Comparing three shapes by bounds, starting from two B–N π bonds and one unpaired electron of BN⁻ at 1.11 Å

BN⁻, with its nuclei 1.11 Å apart along z. We keep 5 electrons in 5 localized ROHF/cc-pVTZ orbitals of the doublet, and freeze the other 8. Filled in the mean field: 1 = πx(B–N), 2 = πy(B–N). Half filled: 3 = sp(B). Empty: 4 = πx*(B–N), 5 = πy*(B–N).
H = Σ h_pq E_pq + ½ Σ (pq|rs) (E_pq E_rs − δ_qr E_ps), where E_pq = a†_p↑ a_q↑ + a†_p↓ a_q↓. It is defined by these rounded integrals, in millihartree, with h_pq = h_qp and (pq|rs) = (qp|rs) = (rs|pq). Any others are small, and are set to zero.
h11 = −1859, h22 = −1859, h33 = −1467, h44 = −1420, h55 = −1420, h14 = 171, h25 = 171
(11|11) = 502, (11|22) = 460, (11|33) = 328, (11|44) = 477, (11|55) = 443, (22|22) = 502, (22|33) = 328, (22|44) = 443, (22|55) = 477, (33|33) = 491, (33|44) = 382, (33|55) = 382, (44|44) = 493, (44|55) = 454, (55|55) = 493
(12|12) = 21, (13|13) = 15, (14|14) = 125, (15|15) = 13, (23|23) = 15, (24|24) = 13, (25|25) = 125, (34|34) = 41, (35|35) = 41, (45|45) = 20
(11|14) = −82, (11|25) = −72, (22|14) = −72, (22|25) = −82, (33|14) = 61, (33|25) = 61, (44|14) = −50, (44|25) = −47, (55|14) = −47, (55|25) = −50
(12|15) = −5, (12|24) = −5, (12|45) = 17, (13|34) = 22, (14|25) = 100, (15|24) = 13, (15|45) = −2, (23|35) = 22, (24|45) = −2

H′ is for the same electrons at another shape. BN⁻, with its nuclei 1.27 Å apart along z. The orbitals are named as before.
H′ has the same form, plus the constant −320 for the change in the energy of the nuclei and frozen electrons:
h11 = −1746, h22 = −1746, h33 = −1442, h44 = −1412, h55 = −1412, h14 = 174, h25 = 174
(11|11) = 474, (11|22) = 435, (11|33) = 318, (11|44) = 452, (11|55) = 420, (22|22) = 474, (22|33) = 318, (22|44) = 420, (22|55) = 452, (33|33) = 490, (33|44) = 381, (33|55) = 381, (44|44) = 474, (44|55) = 437, (55|55) = 474
(12|12) = 20, (13|13) = 14, (14|14) = 126, (15|15) = 12, (23|23) = 14, (24|24) = 12, (25|25) = 126, (34|34) = 39, (35|35) = 39, (45|45) = 19
(11|14) = −83, (11|25) = −73, (22|14) = −73, (22|25) = −83, (33|14) = 60, (33|25) = 60, (44|14) = −41, (44|25) = −39, (55|14) = −39, (55|25) = −41
(12|15) = −5, (12|24) = −5, (12|45) = 16, (13|34) = 20, (14|25) = 101, (15|24) = 12, (23|35) = 20

H″ is for the same electrons at another shape. BN⁻, with its nuclei 1.45 Å apart along z. The orbitals are named as before.
H″ has the same form, plus the constant −461 for the change in the energy of the nuclei and frozen electrons:
h11 = −1675, h22 = −1675, h33 = −1430, h44 = −1399, h55 = −1399, h14 = 197, h25 = 197
(11|11) = 457, (11|22) = 419, (11|33) = 313, (11|44) = 426, (11|55) = 396, (22|22) = 457, (22|33) = 313, (22|44) = 396, (22|55) = 426, (33|33) = 472, (33|44) = 383, (33|55) = 383, (44|44) = 454, (44|55) = 418, (55|55) = 454
(12|12) = 19, (13|13) = 12, (14|14) = 125, (15|15) = 12, (23|23) = 12, (24|24) = 12, (25|25) = 125, (34|34) = 36, (35|35) = 36, (45|45) = 18
(11|14) = −89, (11|25) = −77, (22|14) = −77, (22|25) = −89, (33|14) = 49, (33|25) = 49, (44|14) = −28, (44|25) = −28, (55|14) = −28, (55|25) = −28
(12|15) = −6, (12|24) = −6, (12|45) = 15, (13|34) = 15, (14|25) = 102, (15|24) = 12, (23|35) = 15

In its lowest doublet level, is the middle shape the lowest of the three, the highest, or neither? Prove the answer. Only the symmetries named below are compared. The answer is for these Hamiltonians, not the real molecule. The exact low levels and their states were computed first, by diagonalization. No proof relies on them, but they were used to pose the problem, and help to choose the symmetry, where to start and which bounds to try or keep. A ket such as |2ud0u⟩ is the normalized, spin-adapted configuration with those occupations n1, n2, …, where u and d are single electrons that raise and lower the running spin by ½ (Condon–Shortley phases, creators in orbital order). Numbers are shown rounded, so 0.00 need not be exactly zero, and bounds are rounded outwards. Any number whose inputs aren't all shown comes from unrounded values, and a list of the lowest or largest may stop within a tie.

Setting up
Every term of H conserves the parity of n3 and of n2 + n5. E₁ ≤ E₂ ≤ … are the levels of H on the 19 doublet configurations of 5 electrons with n3 odd and n2 + n5 even.
Measure energies from ⟨22u00|H|22u00⟩ = 2h11 + 2h22 + h33 + (11|11) + (22|22) + 4(11|22) + 2(11|33) + 2(22|33) − 2(12|12) − (13|13) − (23|23) = −2·1859 − 2·1859 − 1467 + 502 + 502 + 4·460 + 2·328 + 2·328 − 2·21 − 15 − 15 = −4819. The mean field of |22u00⟩, F_pq = h_pq + Σ_r n_r [(pq|rr) − ½(pr|rq)], has F11 = −137.5, F22 = −137.5, F33 = 60.5, F44 = 643.5 and F55 = 643.5.
The lowest diagonal energies:
  |22u00⟩ at 0
  ⟨2ud0u|H|2ud0u⟩ = F55 − F22 − (22|55) + 1.5(23|23) + ½(25|25) = 643.5 + 137.5 − 477 + 1.5·15 + ½·125 = 389 (πy → πy*)
  |u2du0⟩ at 389, |2uu0d⟩ at 525
Every term of H′ conserves the parity of n3 and of n2 + n5. E′₁ ≤ E′₂ ≤ … are the levels of H′ on the 19 doublet configurations of 5 electrons with n3 odd and n2 + n5 even. In the working for a level of H′, every H and integral refers to H′. The mean field of |22u00⟩ in H′ has F11 = −111, F22 = −111, F33 = 47, F44 = 555.5 and F55 = 555.5.
The lowest diagonal energies:
  |22u00⟩ at −35
  ⟨2ud0u|H′|2ud0u⟩ = −35 + F55 − F22 − (22|55) + 1.5(23|23) + ½(25|25) = −35 + 555.5 + 111 − 452 + 1.5·14 + ½·126 = 263.5 (πy → πy*)
  |u2du0⟩ at 263.5, |2uu0d⟩ at 400.5
Every term of H″ conserves the parity of n3 and of n2 + n5. E″₁ ≤ E″₂ ≤ … are the levels of H″ on the 19 doublet configurations of 5 electrons with n3 odd and n2 + n5 even. In the working for a level of H″, every H and integral refers to H″. The mean field of |22u00⟩ in H″ has F11 = −92, F22 = −92, F33 = 34, F44 = 473 and F55 = 473, with the rest at most 1.5 in size.
The lowest diagonal energies:
  |22u00⟩ at 8
  ⟨2ud0u|H″|2ud0u⟩ = 8 + F55 − F22 − (22|55) + 1.5(23|23) + ½(25|25) = 8 + 473 + 92 − 426 + 1.5·12 + ½·125 = 227.5 (πy → πy*)
  |u2du0⟩ at 227.5, |2uu0d⟩ at 364.5, |u2ud0⟩ at 364.5

Second-order estimates
A configuration with coupling r that lies Δ higher should lower a state by the gain √(Δ²/4 + r²) − Δ/2 ≈ r²/Δ. Summed gains steer the work but prove nothing:
  E₁ from |22u00⟩: 0 − 17 for |20u02⟩ (r = 125, Δ = 899) − 17 for |02u20⟩ (r = 125, Δ = 899) − 42 for the rest = −76
  E′₁ from |22u00⟩: −35 − 21.27 for |20u02⟩ (r = 126, Δ = 725) − 21.27 for |02u20⟩ (r = 126, Δ = 725) − 53 for the rest = −130.5
  E″₁ from |22u00⟩: 8 − 25.5 for |20u02⟩ (r = 125, Δ = 587) − 25.5 for |02u20⟩ (r = 125, Δ = 587) − 65 for the rest = −108

So try to prove E′₁ − E₁ < 0, which takes an upper bound on E′₁ and a lower bound on E₁.

A trial state for E′₁
Let ψ be the normalized lowest state in a trial space of selected configurations, with the mean μ (an upper bound), the residual r = (H − μ)ψ and the variance σ² = |r|². Select |22u00⟩. Then μ = −35.0 and σ² = 69800. Each addition cancels its share of σ², but brings new residuals.
Candidates to add:
  |20u02⟩ (πy² → πy*²): r = 126, Δ = 725, gain 21, share 23%
  |uuudd⟩ (πx πy → πx* πy*): r = −126, Δ = 841, gain 18, share 23%
  |uudud⟩: r = −44.5, Δ = 656, gain 3.0, share 3%
  |uuddu⟩: r = −77, Δ = 716, gain 8.2, share 8.5%
  |uduud⟩: r = −98, Δ = 648, gain 14, share 14%
  |ududu⟩: r = 56.5, Δ = 668, gain 4.7, share 5%
  |02u20⟩ (πx² → πx*²): r = 126, Δ = 725, gain 21, share 23%
This step's goal is to bring the upper bound on E′₁ below −111.7. Steps of up to six configurations were tried, but the best of each size falls short of that, so settle for a smaller one. Add all but |uudud⟩ and |ududu⟩, the best five of these for μ. Then μ = −92.5 and σ² = 7910.

A lower bound on E₁
The bootstrap bounds an operator from below by writing it, at fixed electron number and spin, as a constant plus spin-summed squares |O|² = O†O of combinations of aa, a†a† or a†a (the P, Q and G conditions). Its certificates are checked exactly but not printed. The bootstrap of H itself gives E₁ ≥ −66.1. Below, S_pq = ½ a†_p σ a_q is a spin density. In |22u00⟩ the squares add up to 66.1, with 47 from densities, 10 from spin densities, 4 from hole pairs and the rest from electron pairs. That includes 47 from 169|E_14 + E_25 + 0.4(n3 − 1) + 0.3E_41 + 0.3E_52 + …|² and 9.8 from 115|S_14 + S_25 + 0.2S_11 + 0.2S_22 − 0.2S_33 + …|².

Hence E′₁ − E₁ ≤ −92.5 + 66.1 = −26.4, which is below 0.

To second order, E′₁ ≈ −103. So try to prove E″₁ − E′₁ < 0, which takes an upper bound on E″₁ and a lower bound on E′₁.

A trial state for E″₁
Select |22u00⟩. Then μ = 8.0 and σ² = 69500.
Candidates to add:
  |20u02⟩ (πy² → πy*²): r = 125, Δ = 587, gain 26, share 22%
  |uuudd⟩ (πx πy → πx* πy*): r = −127, Δ = 699, gain 22, share 23%
  |uudud⟩: r = −45, Δ = 514, gain 3.9, share 3%
  |uuddu⟩: r = −78, Δ = 575, gain 10, share 9%
  |uduud⟩: r = −99, Δ = 506, gain 19, share 14%
  |ududu⟩: r = 57, Δ = 524, gain 6.1, share 5%
  |02u20⟩ (πx² → πx*²): r = 125, Δ = 587, gain 26, share 22%
This step's goal is to bring the upper bound on E″₁ below −106.2. Steps of up to six configurations were tried, but the best of each size falls short of that, so settle for a smaller one. Add all but |uudud⟩ and |uuddu⟩, the best five of these for μ. Then μ = −57.5 and σ² = 10200. Choosing by gain gives μ = −57.4, σ² = 10300.

To second order, E″₁ ≈ −71 and E′₁ ≈ −103. So try instead to prove E″₁ − E′₁ > 0, which takes a lower bound on E″₁ and an upper bound on E′₁.

A lower bound on E″₁
The bootstrap of H″ itself gives E″₁ ≥ −82. In |22u00⟩ the squares add up to 90, with 67 from densities, 11 from spin densities, 5 from hole pairs and the rest from electron pairs. That includes 66 from 126|E_14 + E_25 + 0.5(n3 − 1) + 0.4E_41 + 0.4E_52 + …|² and 9.0 from 50|S_14 + S_25 − 0.3S_44 − 0.3S_55 − 0.2S_33 + …|².

Hence E″₁ − E′₁ ≥ −82 + 92.5 = 10.5, which is above 0. The middle shape is the lowest of the three.